Temple and Lehmann bounds for a Klapisch-type model potential in the p wave

In the continuum in three dimensions, H = −½∇² + V(r) in atomic units, with V(r) = −(1 + 18e^(−4r) + 2r e^(−2r))/r. Bound the lowest level E with ℓ = 1, using N-term polynomials in r times r² e^(−7r) or in r² times r² e^(−6r²) as reduced radial functions. Errors are relative to the binding energy.

Bounds are rounded outwards (lower ones down, upper ones up), and Temple's parameter ρ is rounded down. Errors and the gap come from the printed numbers.

Temple's bound, E ≥ ⟨H⟩ − σ²/(ρ − ⟨H⟩) with σ² = ⟨H²⟩ − ⟨H⟩², follows from (H − E)(H − ρ) ≥ 0. It needs a ρ above ⟨H⟩ and no higher than the rest of this sector's spectrum. Interval arithmetic shows V + 1/r² ≥ 9.652 + 0.4580745/sinh²(1.3r) − 9.88 coth(1.3r). That Eckart potential, a constant plus ½[s(s − 1)α²/sinh²(αr) − bα coth(αr)] with α = 1.3, s = 1.39 and b = 15.2, adds ½[−b²/(2n + 2s)² − α²(n + s)²] to that constant for n nodes. It therefore has its second level at 9.652 + ½[−(15.2/4.78)² − 3.107²] ≈ −0.231, so take ρ = −0.3. For reference, node counting gives −3.4901593 < E < −3.4901592. The tables give the N-term Ritz upper bound, that state's variance and Temple bound, and Lehmann's lower bound. Brackets give errors from the middle of the node count's interval.

For u = r² e^(−7r), Hu/u = 13/r − 24.5 − 2e^(−2r) − 18e^(−4r)/r. ⟨1/r⟩ = 7/2 = 3.5, ⟨e^(−2r)⟩ = 16807/32768 ≈ 0.5129089 and ⟨e^(−4r)/r⟩ = 16807/13122 ≈ 1.280826, so ⟨H⟩ ≈ −3.08069. The square is 169/r² − 637/r + 600.25 − 52e^(−2r)/r + 98e^(−2r) − 468e^(−4r)/r² + 882e^(−4r)/r + 4e^(−4r) + 72e^(−6r)/r + 324e^(−8r)/r², so ⟨H²⟩ ≈ 2760.333 − 2229.500 + 600.250 − 106.685 + 50.265 − 3596.560 + 1129.689 + 1.139 + 60.505 + 1363.754 ≈ 33.190 and σ² ≈ 23.699. Temple subtracts 23.699/2.7807 ≈ 8.523.
With u normalized and ru added, the matrices of 1, H and H² are S ≈ [[1, 0.357143], [0.357143, 0.153061]], H ≈ [[−3.08069, −1.19387], [−1.19387, −0.150496]] and G ≈ [[33.1896, 18.0441], [18.0441, 16.3432]]. From the unrounded entries, Ritz's equation is λ² − 9.04486λ − 37.6987 ≈ 0. Lehmann's bound, the best Temple bound in the span, is the root below ρ of det(G − ρH − λ(H − ρS)), here λ² − 11.5196λ − 239.358 ≈ 0.
N | Ritz | its σ² | its Temple bound | Lehmann
1 | −3.08 (12%) | 23.7 | −11.61 (233%) | −11.61 (233%)
2 | −3.103 (11%) | 26.94 | −12.72 (264%) | −10.75 (208%)
3 | −3.472 (0.52%) | 1.27 | −3.88 (11%) | −3.82 (9.5%)
4 | −3.474 (0.46%) | 2.08 | −4.13 (18%) | −3.68 (5.4%)
6 | −3.48947 (0.020%) | 0.142 | −3.534 (1.3%) | −3.4978 (0.22%)
8 | −3.490127 (0.00092%) | 0.00936 | −3.4931 (0.084%) | −3.49055 (0.011%)
At N = 8 (70 ms), the Ritz state's innermost 1% of probability carries 78% of σ², and its outermost 1% carries 2%. The node count's ρ = −0.13 would take Lehmann's bound to −3.49052 (0.010%).

For u = r² e^(−6r²), Hu/u = −1/r + 30 − 72r² − 2e^(−2r) − 18e^(−4r)/r. ⟨1/r⟩ = 8√3/(3√π) ≈ 2.60588006, ⟨r²⟩ = 5/24 ≈ 0.208333333, ⟨e^(−2r)⟩ ≈ 0.435826255 and ⟨e^(−4r)/r⟩ ≈ 0.648312220, so ⟨H⟩ ≈ −0.147153. The square is 1/r² − 60/r + 900 + 144r − 4320r² + 5184r⁴ + 4e^(−2r)/r − 120e^(−2r) + 288r²e^(−2r) + 36e^(−4r)/r² − 1080e^(−4r)/r + 4e^(−4r) + 2592r e^(−4r) + 72e^(−6r)/r + 324e^(−8r)/r², so ⟨H²⟩ ≈ 8.0 − 156.4 + 900.0 + 62.5 − 900.0 + 315.0 + 5.0 − 52.3 + 22.0 + 89.9 − 700.2 + 0.8 + 192.0 + 25.6 + 317.4 ≈ 129.3 and σ² ≈ 129.3. As ⟨H⟩ isn't below ρ, there is no lower bound yet.
Adding r²u gives S ≈ [[1, 0.208333], [0.208333, 0.0607639]], H ≈ [[−0.147153, −0.0451587], [−0.0451587, 0.20914]] and G ≈ [[129.343, 12.7039], [12.7039, 7.0489]]. From the unrounded entries, Ritz's equation is λ² − 12.6152λ − 1.89013 ≈ 0.
N | Ritz | its σ² | its Temple bound | Lehmann
1 | −0.14 (96%) | 129 | none | none
2 | −0.14 (96%) | 127 | none | none
3 | −1.86 (47%) | 117.2 | −77.0 (2110%) | −63.0 (1710%)
4 | −1.904 (45%) | 126 | −80.5 (2210%) | −62.9 (1700%)
6 | −2.50 (28%) | 128 | −60.7 (1640%) | −39.0 (1020%)
8 | −2.809 (20%) | 127 | −53.5 (1430%) | −30.7 (780%)
At N = 8 (1.7 s), the Ritz state's innermost 1% of probability carries 71% of σ², and its outermost 1% carries 1%.

With ρ = −0.3, the tables give at best −3.49055 ≤ E ≤ −3.490127, a gap of 0.012%.